Is there a gap in a qutrit chain with the moves 01 ↔ 10, 02 ↔ 20 and 11 ↔ 22?

Each site of an infinite chain has the states |0⟩, |1⟩, |2⟩, and H = Σhᵢ, where hᵢ acts on 2 consecutive sites as P₁ + P₂ + P₃ + (1/2)P₄, with orthogonal projectors on
P₁: |01⟩ − 3|10⟩
P₂: |02⟩ − 2|20⟩
P₃: |11⟩ − 3|22⟩
P₄: the span of |12⟩, |21⟩
Bound Δ, the infimum of the positive spectrum over all finite defects and domain walls between zero-energy states.

All bounds are rounded outwards (lower ones down, upper ones up). The percentage after “at least” comes from the printed bounds, and is rounded down.

The moves conserve the count N(1) + N(2). Up to period 3, the repeating pattern on which no term acts is 0.

Upper bounds. H maps a finite defect in such patterns only to other shapes and positions of it, and any positive level among these is at least Δ (z is the Bloch phase per step, tried at ±1). A search of hundreds of defects for low levels gave these examples:
- …000 1 000… only hops, in steps of 1. On it 10H = 10 − 3z − 3z⁻¹. At z = 1 this is 2/5.
- …000 2 000… only hops, in steps of 1. On it 5H = 5 − 2z − 2z⁻¹. At z = 1 this is 1/5.

On 3 sites, h₁+h₂ splits the strings on which it acts into connected classes:
001 010 100: [[1,−3,0], [−3,10,−3], [0,−3,9]]/10, eigenvalues 0, 7/10, 13/10
002 020 200: [[1,−2,0], [−2,5,−2], [0,−2,4]]/5, eigenvalues 0, 3/5, 7/5
011 022 101 110 202 220: [[2,−3,−3,0,0,0], [−3,11,0,0,−4,0], [−3,0,10,−3,0,0], [0,0,−3,10,0,−3], [0,−4,0,0,10,−4], [0,0,0,−3,−4,17]]/10, eigenvalues 0.000590, 0.597, 0.702, 1.30, …
012 102 120: [[6,−3,0], [−3,11,−4], [0,−4,13]]/10, characteristic polynomial 200x³ − 600x² + 524x − 129, eigenvalues 0.420, 0.933, 1.65
021 201 210: [[7,−4,0], [−4,9,−3], [0,−3,14]]/10, characteristic polynomial 200x³ − 600x² + 524x − 119, eigenvalues 0.353, 1.07, 1.58
111 122 221: [[2,−3,−3], [−3,14,0], [−3,0,14]]/10, characteristic polynomial (5x − 7)(10x² − 16x + 1), eigenvalues (8 − 3√6)/10, 7/5, (8 + 3√6)/10
112 211 222: [[6,0,−3], [0,6,−3], [−3,−3,18]]/10, characteristic polynomial (5x − 3)(10x² − 24x + 9), eigenvalues (12 − 3√6)/10, 3/5, (12 + 3√6)/10
121 (and 1 more with this spectrum): 1

Lower bounds. Let εₘ be the least nonzero level of m consecutive terms with open ends. Terms more than 1 apart commute, so their products are ≥ 0, and ‖h‖ ≤ 1. Squaring the block and adding its translates, as Knabe did, then gives Δ ≥ (mεₘ − 1)/(m − 1), which no length below makes positive. A semidefinite program also finds a γ for which H² − γH splits into positive m-term pieces and positive distant products, so Δ ≥ γ.
m | largest matrix | εₘ ≥ | in the class of | unknowns in the program | γ | seconds
2 | 6 | 0.000589 | 011 | 5 | fails (≈ −0.78) | 0.03
3 | 12 | 0.000652 | 0011 | 53 | 0.199999 | 0.08
4 | 30 | 0.000658 | 00011 | – | not run | 0.03
5 | 90 | 0.000659 | 000011 | – | not run | 0.06
6 | 210 | 0.000659 | 0000011 | – | not run | 0.2

A short certificate, checked exactly, is M = (9/10){h₁,h₂} + (1/10){h₂,h₃} + {h₁,h₃} + ΣᵢΣ_P aᵢ(P) g(P) Pᵢ ≥ 0, where h = Σg(P) P:
projector | g | a₁, a₂, a₃ | g − Σa
P₁ | 1 | 1/3, 1/3, 2/15 | 1/5
P₂ | 1 | 9/25, 2/5, 1/25 | 1/5
P₃ | 1 | 0, 1/2, 3/10 | 1/5
P₄ | 1/2 | −1/7, 3/7, 1/70 | 1/5
The anticommutators have total weight 1 at each distance up to 2, as in H², and farther terms commute and have products ≥ 0. So the translates of M add up to at most H² − (1/5)H, and Δ ≥ 1/5. On the tightest classes of connected states on which a term acts, M is
0002 0020 0200 2000: [[1,−3,2,0], [−3,18,−33,18], [2,−33,85,−54], [0,18,−54,36]]/125, characteristic polynomial x²(3125x² − 3500x + 207), eigenvalues 0 (×2), 0.0626, 1.06
the 12 strings connected to 0011: eigenvalues 4.49×10⁻⁶, 0.00534, 0.0339, 0.133, …

The certificate meets the last defect's level, so Δ = 1/5 exactly. The level ε₆ ≤ 0.000660, with ≈0, ≈0, <1, 5, 51, 44% of its energy on successive terms, lies at least 99% below Δ: the ends put it inside the bulk gap.